Density-matrix conditions for sesquifulvalene in the Hubbard model

The molecule is C₁₂H₁₀, with the SMILES C1=CC=CC(=C2C=CC=C2)C=C1. Its 12 carbons, numbered in that order, have one π orbital each, and the 13 bonds are 1–2–…–10, 11–12, 1–12, 5–11 and 6–10. The Hamiltonian is H = −t Σ hᵢⱼ + U Σ nᵢ↑nᵢ↓, where hᵢⱼ = Σσ (c†ᵢσ cⱼσ + h.c.) hops along a bond. Here t = 1 and U = 2, so energies are in units of t.

We bound E₀, the lowest energy of this finite lattice model with 12 π electrons and any spin, by minimizing ⟨H⟩ under conditions that every two-electron density matrix obeys. The dual solutions are verified in interval arithmetic.

Bounds are rounded outwards (lower ones down, upper ones up, after a tiny safety margin that can shift even round values). Gaps, gains and their percentages come from the printed numbers.

The Hückel levels are −2.284, −1.893, −1.354, −1.247, −0.618, −0.570, 0.445, 0.473, 1.465, 1.618, 1.802 and 2.162, so 12 free electrons close a shell below a gap of 1.015. The best determinant found gives E₀ ≤ −9.829 and a Lanczos vector of spin 0 over 853,776 determinants gives E₀ ≤ −10.574, a correlation energy of 0.745.

Averaged over spin rotations and the four permutations of the atoms that preserve H, the one- and two-electron density matrices have 1779 distinct entries, which fix ⟨H⟩ and are tied by ⟨Σnᵢ⟩ = 12 and ⟨c†c(Σnᵢ − 12)⟩ = 0. Condition D asks for ⟨A†A⟩ ≥ 0 for every combination A of products cc, which gives blocks of 78 singlet and 66 triplet pairs. Alone, it lets all 66 electron pairs take the ground state of two electrons with the one-body terms divided by 11. That energy is at least −0.3862 for a singlet and −0.3797 for a triplet, so E₀ ≥ 66×(−0.3862) = −25.4892. This puts 10.18 electrons in one orbital.

Q does the same for c†c†, and G for c†c less a constant, with 144 charge and 144 spin operators. T1 and T2 ask for ⟨A†A + AA†⟩ ≥ 0 with A made of ccc or of c†cc, in which three-electron terms cancel. Here their terms lie on at most two atoms or on one of the 16 connected triples. Symmetry splits the blocks further.

conditions | largest block | seconds | E₀ ≥ | gap/correlation energy
DQ | 37 | 4.0 | −12.441 | 251%
DG | 62 | 12 | −10.870 | 40%
DQG | 62 | 13 | −10.810 | 32%
DQG + T1 | 71 | 16 | −10.745 | 23%
DQG + T2 terms within a bond | 62 | 13 | −10.810 | 32%
DQG + T2 terms on any two atoms | 172 | 20 | −10.767 | 26%
DQG + T1 + T2 | 220 | 32 | −10.674 | 13%

The optima found violate the missing conditions by these lowest eigenvalues, for A with a unit vector of coefficients over distinct products of spin orbitals.

optimum | Q (singlet, triplet) | G (charge, spin) | T1 (spin ½, 3/2) | T2 (spin ½, 3/2)
D | −4.7, −4.7 | −17, −51 | −3.6, −2.4 | −20, −19
DQ | imposed | −0.40, −0.40 | −0.083, −0.033 | −0.43, −0.35
DG | −0.064, −0.0085 | imposed | −0.020, ≥ 0 | −0.030, −0.0099
DQG | imposed | imposed | −0.010, −0.011 | −0.011, −0.0083
DQG + T1 | imposed | imposed | imposed | −0.0067, −0.0080

A most violated T2 operator at the DQG optimum has 18%, 63% and 19% of its weight on one, two and three atoms. Of the 0.136 that T1 and T2 gain together, T1 alone brings 48% and T2 within bonds 0%. Taking one block out of DQG lowers its unrounded bound by 0.284 for G's spin block, 0.102 for G's charge block, 0.046 for D's singlets, 0.046 for Q's singlets and 0.003 for D's triplets, and by under 0.001 for Q's triplets. Some of the uncertified optimal moments compare with the symmetry-averaged trial state's as follows.

moment | DQ | DQG | all five | trial state
⟨n₁⟩ | 0.940 | 0.926 | 0.924 | 0.918
⟨n₃⟩ | 0.942 | 0.924 | 0.924 | 0.915
⟨n₄⟩ | 0.935 | 0.924 | 0.923 | 0.916
⟨n₅⟩ | 0.942 | 0.919 | 0.916 | 0.902
⟨n₆⟩ | 1.069 | 1.099 | 1.102 | 1.116
⟨n₁↑n₁↓⟩ | 0.061 | 0.129 | 0.139 | 0.144
⟨n₃↑n₃↓⟩ | 0.061 | 0.130 | 0.140 | 0.144
⟨n₄↑n₄↓⟩ | 0.060 | 0.125 | 0.135 | 0.142
⟨n₅↑n₅↓⟩ | 0.064 | 0.134 | 0.149 | 0.155
⟨n₆↑n₆↓⟩ | 0.130 | 0.224 | 0.242 | 0.264
⟨h₁₂⟩ | 1.355 | 1.278 | 1.306 | 1.336
⟨h₁,₁₂⟩ | 1.009 | 1.110 | 1.100 | 1.089
⟨h₃₄⟩ | 1.385 | 1.308 | 1.332 | 1.366
⟨h₄₅⟩ | 0.918 | 1.004 | 1.009 | 0.997
⟨h₅₆⟩ | 1.098 | 1.000 | 1.029 | 1.057
⟨S₁·S₂⟩ | −0.664 | −0.271 | −0.269 | −0.268
⟨S₁·S₁₂⟩ | −0.374 | −0.209 | −0.190 | −0.171
⟨S₃·S₄⟩ | −0.692 | −0.280 | −0.277 | −0.279
⟨S₄·S₅⟩ | −0.298 | −0.164 | −0.153 | −0.133
natural occupation 5 | 1.915 | 1.871 | 1.889 | 1.937
natural occupation 6 | 1.911 | 1.871 | 1.885 | 1.926
natural occupation 7 | 0.086 | 0.149 | 0.125 | 0.078
natural occupation 8 | 0.085 | 0.119 | 0.104 | 0.067

As U varies, the first three rungs give these lower bounds.

U | best determinant | trial spin | E₀ ≤ | DQ | DG | DQG | last gap/correlation energy
−4 | −29.420 | 0 | −31.357 | −264.001 | −32.032 | −31.929 | 30%
1 | −12.877 | 0 | −13.060 | −13.786 | −13.127 | −13.112 | 28%
2 | −9.829 | 0 | −10.574 | −12.441 | −10.870 | −10.810 | 32%
4 | −5.367 | 0 | −7.049 | −10.789 | −7.904 | −7.788 | 44%
8 | −2.734 | 0 | −3.999 | −8.908 | −5.022 | −4.924 | 73%
16 | −1.373 | 0 | −2.080 | −6.870 | −2.837 | −2.783 | 99%